Rydberg blockade on a triangulated polyhedron with 18 vertices, at detuning Δ = 3

Among 18 atoms, the blockaded pairs are the path 1–2–…–18, 1–3, 1–7, 2–5, 2–7, 2–10, 2–11, 3–5, 3–6, 3–7, 4–6, 5–9, 5–10, 6–8, 6–9, 7–11, 8–11, 8–12, 8–14, 9–14, 9–15, 10–15, 10–18, 11–18, 12–14, 12–16, 12–18, 13–16, 14–16, 15–17, 15–18, 16–18. No such pair may be doubly excited. In units of half the Rabi frequency, H = −Σ σˣᵢ − Δk on the allowed configurations, where k counts excited atoms and Δ = 3. Bound the lowest energy E₀.

Bounds, including those on Hψ/ψ, ⟨k⟩ and the cliques' levels, are rounded outwards (lower ones down, upper ones up). Widths come from the printed bounds.

Keeping the blockade only inside the cliques {1,7}, {2,10,11}, {3,4,5,6}, {8,9,14}, {12,13}, {15,16,17,18} enlarges the space, which can only lower the energy. Each clique is then a superatom whose drive grows as √size, with lowest level −(3 + √(9 + 4×4))/2 = −4, −(3 + √(9 + 4×3))/2 > −3.792 and −(3 + √(9 + 4×2))/2 > −3.562, so E₀ ≥ −2×4 − 2×3.792 − 2×3.562 = −22.708.

Off-diagonal elements are ≤ 0, so E₀ ≥ min Hψ/ψ for any ψ > 0 (Barta). The N(k) configurations with k excitations leave at most F(k) atoms free to be excited. Take ψ = 1.26ᵏ. Then Hψ/ψ (last column) is lowest for an excited set that leaves the most free:
k | N | such a set | its free atoms | F | −k/1.26 − 3k − 1.26F ≥
0 | 1 | {} | {1…18} | 18 | −22.68
1 | 18 | {1} | {4,5,6,8…18} | 14 | −21.44
2 | 105 | {1,4} | {8…18} | 11 | −21.45
3 | 234 | {1,4,13} | {8,9,10,11,15,17,18} | 7 | −20.21
4 | 191 | {1,4,8,13} | {10,15,17,18} | 4 | −20.22
5 | 48 | {1,4,8,10,13} | {17} | 1 | −20.23
6 | 2 | {1,4,8,10,13,17} | {} | 0 | −22.77
So this ψ gives E₀ ≥ −22.77. From above, ψ = 9.9ᵏ weights the rows by N×98.01ᵏ, mostly k = 5 (19.5%) and k = 6 (79.7%). The unrounded weights give ⟨k⟩ ≥ 5.788, so E₀ ≤ −(3 + 2/9.9)⟨k⟩ ≤ −18.53.

Now let ψ be any function of k. Barta gives E₀ ≥ −20.73 if every ratio r(k) = ψ(k+1)/ψ(k) has F(k)r(k) ≤ 20.73 − 3k − k/r(k−1). Rounding each down:
  r(0) = 20.73/18 → 1.151
  r(1) = (20.73 − 3 − 1/1.151)/14 → 1.204
  r(2) = (20.73 − 6 − 2/1.204)/11 → 1.188
  r(3) = (20.73 − 9 − 3/1.188)/7 → 1.314
  r(4) = (20.73 − 12 − 4/1.314)/4 → 1.421
  r(5) = (20.73 − 15 − 5/1.421)/1 → 2.211
and finally 20.73 − 18 − 6/2.211 ≈ 0.016 ≥ 0. This is a tridiagonal eigenproblem with squared off-diagonals (k+1)F(k) = 18, 28, 33, 28, 20, 6. Rayleigh's upper bound replaces F(k) by its mean (k+1)N(k+1)/N(k), giving 18, 2²×105/18 ≈ 23.3, 3²×234/105 ≈ 20.1, 4²×191/234 ≈ 13.1, 5²×48/191 ≈ 6.28, 6²×2/48 ≈ 1.50.

Or each excited atom brings its own factor:
atoms | neighbours | factor | true occupation ≈
1, 4, 13, 17 | 1: {2,3,7} | 2.43 | 0.91
2, 5, 6, 7, 12, 14, 15, 18 | 2: {1,3,5,7,10,11} | 0.45 | 0.001
3, 16 | 3: {1,2,4,5,6,7} | 0.26 | 0.001
8, 9, 10, 11 | 8: {6,7,9,11,12,14} | 1.73 | 0.44
Of the 599 configurations, none is worse than the first of these three:
  {2,6,12,15} excited, none free: −12 − 4/0.45 ≥ −20.889
  {3,8,10,16} excited, none free: −12 − 2/0.26 − 2/1.73 ≥ −20.849
  {2,4,8,13,15} excited, none free: −15 − 2/0.45 − 2/2.43 − 1/1.73 ≥ −20.846
So E₀ ≥ −20.889, against −22.77 with one factor.

Barta's and Rayleigh's bounds, each optimized separately, with parameters counted after symmetry and widths relative to the 1.8935 that driving provably gains below −18:
  ψ(k), from the two tridiagonal eigenvalues (6 parameters): [−20.7240, −18.6335], 110%
  a factor per excited atom (4 parameters): [−20.8017, −19.8681], 49%
  × a function of k (9 parameters): [−20.3428, −19.8720], 25%
  × a factor per free atom (12 parameters): [−19.9340, −19.8930], 2.2%
  × second-neighbour pair factors (23 parameters): [−19.9006, −19.8935], 0.37%
  eigenvector (all 599 configurations): [−19.8936, −19.8935]

Eigenvectors also give E₀ ≥ −18.5508 at Δ = 2.75 and −21.2588 at 3.25. By concavity in Δ, the ground state's ⟨k⟩ lies between 4(19.8935 − 18.5508) = 5.3708 and 4(21.2588 − 19.8935) = 5.4612. So a measurement finds one of the 2 maximum independent sets with probability ≥ ⟨k⟩ − 5 ≥ 0.3708 (numerically 0.55).